Ising model on the sodalite net, with J₁, J₂, J₃ and J₄

The infinite sodalite net has sites (2,1,0), (1,2,0), (2,0,1), (0,2,1), (1,0,2), (0,1,2), repeated with periods (2,2,2), (2,−2,2) and (−2,2,2), with metric R² = x² + y² + z². Each site has a spin σ = ±1, and H = Σ J σᵢσⱼ, counting each pair once, with couplings labelled by symmetry class.

class | R² | example | pairs per site
1 | 2 | (2,1,0) to (1,2,0) | 2
2 | 4 | (2,−1,0) to (2,1,0) | 1
3 | 6 | (1,2,0) to (2,0,1) | 4
4 | 8 | (2,1,0) to (0,1,2) | 2

Bound the ground-state energy per site, E₀, for (J₁, J₂, J₃, J₄) = (6, 3, 2, 1), (−4, 2, 2, −1), (−5, 3, 3, −1), (4, 1, 1, −1) and (−3, −1, 2, −1).

With spatial averages C = ⟨σᵢσⱼ⟩, the energy per site is E = 2J₁C₁ + J₂C₂ + 4J₃C₃ + 2J₄C₄. An inequality that holds in every state of a small cluster can be averaged over all the cluster's symmetry images. That makes it a linear constraint on these moments in any configuration, periodic or not. Below, a, b, c, … are the values on a cluster's sites, in order, and brackets give the classes of their pairs. Each step adds a constraint that the last optimum violates, and minimizes E again. The steps were picked from a wider search, with the final certificate known.

For (6, 3, 2, 1), E = 12C₁ + 3C₂ + 8C₃ + 2C₄. Term by term, E ≥ −25 at the moments (C₁, C₂, C₃, C₄) = (−1, −1, −1, −1).
On the triangle a (2,1,0), b (1,2,0), c (2,0,1) [ab, ac in class 1; bc in 3], ⟨(a+b+c)²⟩ = 3 + 4C₁ + 2C₃ ≥ 1, as the sum is odd, so L₁ = 1 + 2C₁ + C₃ ≥ 0. It was −2 at the last optimum; now linear programming gives E ≥ −13 at (0, −1, −1, −1).
On the triangle a (2,−1,0), b (2,1,0), c (1,0,2) [ab in 2; ac, bc in 3], (a+b+c)² ≥ 1 gives L₂ = 1 + C₂ + 2C₃ ≥ 0. It was −2; now E ≥ −11 at (−1/2, −1, 0, −1).
On (2,−1,0), (2,1,0), (2,0,1) [ac, bc in 1; ab in 2], (a+b+c)² ≥ 1 gives L₃ = 1 + 2C₁ + C₂ ≥ 0. It was −1; now E ≥ −29/3 at (−1/3, −1/3, −1/3, −1).
On (2,1,0), (2,0,1), (0,2,1) [ab in 1; ac in 3; bc in 4], (a+b+c)² ≥ 1 gives L₄ = 1 + C₁ + C₃ + C₄ ≥ 0. It was −2/3; now E ≥ −25/3 at (−1/3, −1/3, −1/3, −1/3).
On a (2,1,0), b (1,2,0), c (2,0,1), d (0,2,1), e (1,0,2) [ab, ac, bd, ce in 1; ad, ae, bc, de in 3; be, cd in 4], ⟨(a+b+c+d+e)²⟩ = 5 + 8C₁ + 8C₃ + 4C₄ ≥ 1, so L₅ = 1 + 2C₁ + 2C₃ + C₄ ≥ 0. It was −2/3; now E ≥ −7 at (−1/3, −1/3, −1/3, 1/3).
On a (2,0,−1), b (2,1,0), c (1,2,0), d (3,2,0), e (2,0,1) [ab, bc, bd, be in 1; ae, cd in 2; ac, ad, ce, de in 3], ⟨(a+b+c+d+e)²⟩ = 5 + 8C₁ + 4C₂ + 8C₃ ≥ 1, so L₆ = 1 + 2C₁ + C₂ + 2C₃ ≥ 0. It was −2/3; now E ≥ −6 at (−1/2, 0, 0, 0).
The certificate is E + 6 = L₁ + (3/2)L₃ + 2L₅ + (3/2)L₆, in which no term is negative. From above, a search of periodic cells suggests σ = −1 only at (2,0,−1), (0,2,−1), (1,−2,0), (2,1,0), (−1,2,0), (2,3,0), (0,−2,1), (−2,0,1), (1,0,2), (3,0,2), (0,1,2), (0,3,2), with periods (4,4,0), (4,0,4), (0,4,4) (24-site cell). Per cell 36 of 48, 12 of 24, 48 of 96 and 24 of 48 pairs are antiparallel, which matches the optimum, so E₀ = −6.
Relative to the ordering energy (a uniformly random configuration’s energy minus this one’s), 6, the gap went 317%, 117%, 83%, 61%, 39%, 17%, 0, and dropping one constraint reopens it to 17% (L₁), 50% (L₃), 17% (L₅) or 17% (L₆). For general couplings the multipliers are J₁ − J₂ − 2J₄ on L₁, (J₁ + J₂ − 4J₃ + 2J₄)/2 on L₃, 2J₄ on L₅ and (J₂ + 4J₃ − J₁ − 2J₄)/2 on L₆. Varying J₃ alone, the proof holds for 5/4 ≤ J₃ ≤ 11/4. Below 5/4 the structure is beaten by σ = −1 only at (1,2,0), (3,2,0), (2,0,1), (0,1,2), (0,3,2), (2,0,3), with periods (4,0,0), (0,4,0), (0,0,4) (12-site cell), with moments (−1, 1, 1, −1). Above 11/4 it is beaten by σ = −1 only at (1,2,0), (0,2,1), (1,0,2), with periods (2,2,2), (2,−2,2), (−2,2,2) (6-site cell), with moments (−1/3, 1/3, −1/3, 1/3).

For (−4, 2, 2, −1), E = −8C₁ + 2C₂ + 8C₃ − 2C₄. With L₁ to L₆, E ≥ −16 at (1, 1, −1, 1).
On the sites of L₁, (b+c−a)² ≥ 1 gives L₇ = 1 − 2C₁ + C₃ ≥ 0. It was −2; now E ≥ −8 at (1/2, −1, 0, 1).
On the sites of L₄, (a−b+c)² ≥ 1 gives L₈ = 1 − C₁ + C₃ − C₄ ≥ 0. It was −1/2; now E ≥ −7 at (1/2, −1, 0, 1/2).
On the sites of L₃, (a+b−c)² ≥ 1 gives L₉ = 1 − 2C₁ + C₂ ≥ 0. It was −1; now E ≥ −20/3 at (1/3, −1/3, −1/3, 1/3).
On the sites of L₅, ⟨(a−b−c+d+e)²⟩ = 5 − 8C₁ + 8C₃ − 4C₄ ≥ 1, so L₁₀ = 1 − 2C₁ + 2C₃ − C₄ ≥ 0. It was −2/3; now E ≥ −16/3 at (1/3, −1/3, −1/3, −1/3).
On the sites of L₆, ⟨(a−b+c+d+e)²⟩ = 5 − 8C₁ + 4C₂ + 8C₃ ≥ 1, so L₁₁ = 1 − 2C₁ + C₂ + 2C₃ ≥ 0. It was −2/3; now E ≥ −4 at (1/2, 0, 0, 0).
The certificate is E + 4 = 2L₁₀ + 2L₁₁. Take σ = −1 only where x − y − z ≡ 1 mod 4 (12-site cell). Per cell 12 of 24, 12 of 12, 24 of 48 and 0 of 24 pairs are antiparallel, and the moments are (0, −1, 0, 1), so E₀ = −4.
Relative to the ordering energy, 4, the gap went 300%, 100%, 75%, 67%, 33%, 0, and dropping one constraint reopens it to 43% (L₁₀) or 33% (L₁₁). The simpler choice of σ = −1 only at (2,1,0), (1,2,0), (2,0,1), with periods (2,2,2), (2,−2,2), (−2,2,2) (6-site cell) has moments (0, −1, 0, −1), so the certificate's nonzero term is L₁₀ = 2, and it lies 2·2 = 4 above the lower bound.

For (−5, 3, 3, −1), E = −10C₁ + 3C₂ + 12C₃ − 2C₄. With L₁ to L₁₁, E ≥ −6 at (1/4, 1/2, −1/2, −1/2).
On (1,2,0), (2,0,1), (0,1,2) [all pairs in class 3], (a+b+c)² ≥ 1 gives L₁₂ = 1 + 3C₃ ≥ 0. It was −1/2; now E ≥ −17/3 at (1/3, 1/3, −1/3, −1/3).
The certificate is E + 17/3 = 2L₁₀ + 3L₁₁ + (2/3)L₁₂. Take σ = −1 only where x ≡ 0, 3 mod 4 (12-site cell). Per cell 8 of 24, 4 of 12, 32 of 48 and 16 of 24 pairs are antiparallel, which matches the optimum, so E₀ = −17/3.
Relative to the ordering energy, 17/3, the gap went 5.9%, 0, and dropping one constraint reopens it to 24% (L₁₀), 35% (L₁₁) or 5.9% (L₁₂). For general couplings the multipliers are 2J₄ − J₁ − J₂ on L₇, −2J₄ on L₁₀, J₂ on L₁₁ and (J₁ − J₂ + 4J₃ + 2J₄)/3 on L₁₂. Varying J₂ alone, the proof holds for 0 ≤ J₂ ≤ 3. Below 0 the structure is beaten by σ = −1 only where y ≡ 0 mod 4 (12-site cell), with moments (1/3, 1, −1/3, −1/3).

For (4, 1, 1, −1), E = 8C₁ + C₂ + 4C₃ − 2C₄. With L₁ to L₁₂, E ≥ −6 at (−1/2, 0, 0, 1).
On the sites of L₄, (a+b−c)² ≥ 1 gives L₁₃ = 1 + C₁ − C₃ − C₄ ≥ 0. It was −1/2; now E ≥ −17/3 at (−1/3, 1/3, −1/3, 1).
The certificate is E + 17/3 = (8/3)L₁ + L₆ + (2/3)L₁₃ + (4/3)(1 − C₄). Take σ = −1 only at (2,1,0), (1,2,0), (3,2,0), (1,0,2), (3,0,2), (0,1,2), with periods (4,0,0), (0,4,0), (0,0,4) (12-site cell). Per cell 16 of 24, 4 of 12, 32 of 48 and 0 of 24 pairs are antiparallel, which matches the optimum, so E₀ = −17/3.
Relative to the ordering energy, 17/3, the gap went 5.9%, 0, and dropping one constraint reopens it to 16% (L₁), 12% (L₆) or 5.9% (L₁₃). As C₃ = −1/3 + (1/3)L₁ − (2/3)L₁₃ + (2/3)(1 − C₄), any configuration within ε of E₀ has −1/3 − ε ≤ C₃ ≤ −1/3 + (1/2)ε.

For (−3, −1, 2, −1), E = −6C₁ − C₂ + 8C₃ − 2C₄. With L₁ to L₁₃, E ≥ −5 at (1/3, 1, −1/3, −1/3).
The certificate is E + 5 = L₇ + 2L₁₀ + L₁₂ + (1 − C₂). Take σ = −1 only where y ≡ 0 mod 4 (12-site cell). Per cell 8 of 24, 0 of 12, 32 of 48 and 16 of 24 pairs are antiparallel, which matches the optimum, so E₀ = −5.
Relative to the ordering energy, 5, dropping one constraint reopens the gap to 13% (L₇), 27% (L₁₀) or 10% (L₁₂). For general couplings the multipliers are 2J₄ − J₁ on L₇, −2J₄ on L₁₀, (J₁ + 4J₃ + 2J₄)/3 on L₁₂ and −J₂ on (1 − C₂). Varying J₂ alone, the proof holds for J₂ ≤ 0. Above 0 the structure is beaten by σ = −1 only where x ≡ 0, 3 mod 4 (12-site cell), with moments (1/3, 1/3, −1/3, −1/3).

The searches whose results were kept took 0.8 s.